Bose–Hubbard model on the Lieb lattice at filling 2/3

Each site of the infinite Lieb lattice (A sites at the corners of squares and B sites on their edges) holds any number of bosons, n = b†b. An A site (1/3 of all) has 4 neighbours, and a B site has 2 neighbours.
H = −Σ_⟨ij⟩ K_ij + Σ u_i, with K_ij = b_i†b_j + h.c. and u = 4n(n − 1), to which B sites add −2n.
Bound e, the lowest energy per site at mean density ⟨n⟩ = 2/3.

Bounds and percentage ranges are rounded outwards (lower ends down, upper ends up). Gaps and other percentages come from the printed numbers.

Anderson's bound writes H as a sum of overlapping cluster Hamiltonians h, each at least its lowest level. A chemical potential handles the density: replacing u by v = u + 1.2n shifts e by 0.8. Each h conserves N = Σ n, so small N can be diagonalized (levels at or near the minimum are rounded down, to certified floors). For the tail of large N, h is bounded by a sum of one-site floors, since ±K_ij ≤ n_i + n_j.
A bond, from A to B, has h = −K₁₂ + ¼v₁ + ½v₂. On |0, 2⟩, |1, 1⟩, |2, 0⟩ it is [3.2, −√2, 0; −√2, −0.1, −√2; 0, −√2, 2.6]. For N = 0…2 the lowest levels are 0, −1.1095, −1.105. For whole n the floor is n² − 1.7n ≥ 2n − 3.4 on A and 2n² − 3.4n ≥ 2n − 3.4 on B, so h ≥ 2N − 6.8, which is at least −0.8 from N = 3 on. So e ≥ −0.8 + 4/3 × (−1.1095) ≥ −2.280.

For the star of bonds around an A site, let h be u + 1.72n at the centre, plus the mean of 2u + 3.44n − 4K over its 4 neighbours. For N = 0…6 the lowest levels are 0, −1.416, −2.302, −2.771, −2.7736, −1.878, 0.368. For whole n the floor is 4n² − 6.28n ≥ 3n − 5.28 on the centre and 2n² − 3.14n ≥ 3n − 4.28 on each of 4 tips, so h ≥ 3N − 22.4, which is at least −1.4 from N = 7 on. The stars add up to H with u replaced by u + 1.72n, so e ≥ −86/75 + 1/3 × (−2.7736) ≥ −2.072.

Trial states bound e from above. The best Gutzwiller product of one-site states that was found has probabilities P(0), P(1), … ≈ 0.500, 0.458, 0.041, 0.001, <0.001, … with |⟨b⟩| = 0.68 on A, and 0.307, 0.659, 0.034, <0.001, … with |⟨b⟩| = 0.67 on B. From its unrounded amplitudes, on-site energy −0.666 and hopping −1.217 give e ≤ −1.883. Products of clusters of 2 and 1 sites, holding 1/4 of the bonds, give −1.902. Those of 4 sites, holding 9/16 of the bonds, give −1.931.

In the table, a cluster's bonds first have equal weights within a class, each with its share of its ends. Then each u, n and bond gets its own weight. The chemical potential is optimized for every entry. Sectors up to the listed N (lower for a row's smaller clusters) are certified one by one, on symmetric states, which hold the lowest level by Perron–Frobenius. A double star is a bond and every bond that touches it. A ball of radius 2 has the sites within two steps of one, and their bonds. An asterisk means that the tail's floor is reached, so a higher N could do better. Gaps from the reweighted bounds to −1.931 are relative to T = 1.23, the size of the hopping energy in the cluster product.
clusters | sites | N ≤ | states in the largest sector | e ≥ (equal) | e ≥ (reweighted) | gap | seconds
bonds | 2 | 24 | 25 | −2.278 | −2.278 | 28% | 0.1
stars | 5, 3 | 8 | 53 | −2.112 | −2.072 | 11% | 0.2
double stars | 6 | 14 | 2886 | −2.084 | −2.066* | 11% | 1
balls of radius 2 | 9, 9 | 16 | 37172 | −2.055 | −2.029* | 8.0% | 27

For the balls of radius 2, leaving the weights of n, of u or of the bonds unoptimized gives −2.040, −2.044 or −2.054. With all weights free, also making equivalent sites agree on every P(n) up to n = 4 adds nothing visible. Thus −2.029 ≤ e ≤ −1.931, and the Gutzwiller bound is too high by 3.9% to 12% of T.

With the hopping scaled by s, using reweighted double stars:
s | e ≥ | Gutzwiller e ≤ | its largest |⟨b⟩|
1/4 | −1.377 | −1.333 | <0.01
1/2 | −1.520 | −1.400 | 0.49
3/4 | −1.760 | −1.605 | 0.62
5/4 | −2.414 (limited by the tail) | −2.208 | 0.73
3/2 | −2.789 (limited by the tail) | −2.565 | 0.77
2 | −3.595 (limited by the tail) | −3.342 | 0.81
As e is concave in s, the true hopping energy at s = 1 is at least (−3.595 + 1.931)/1 = −1.664 and at most (−1.931 + 1.52)/0.5 = −0.822.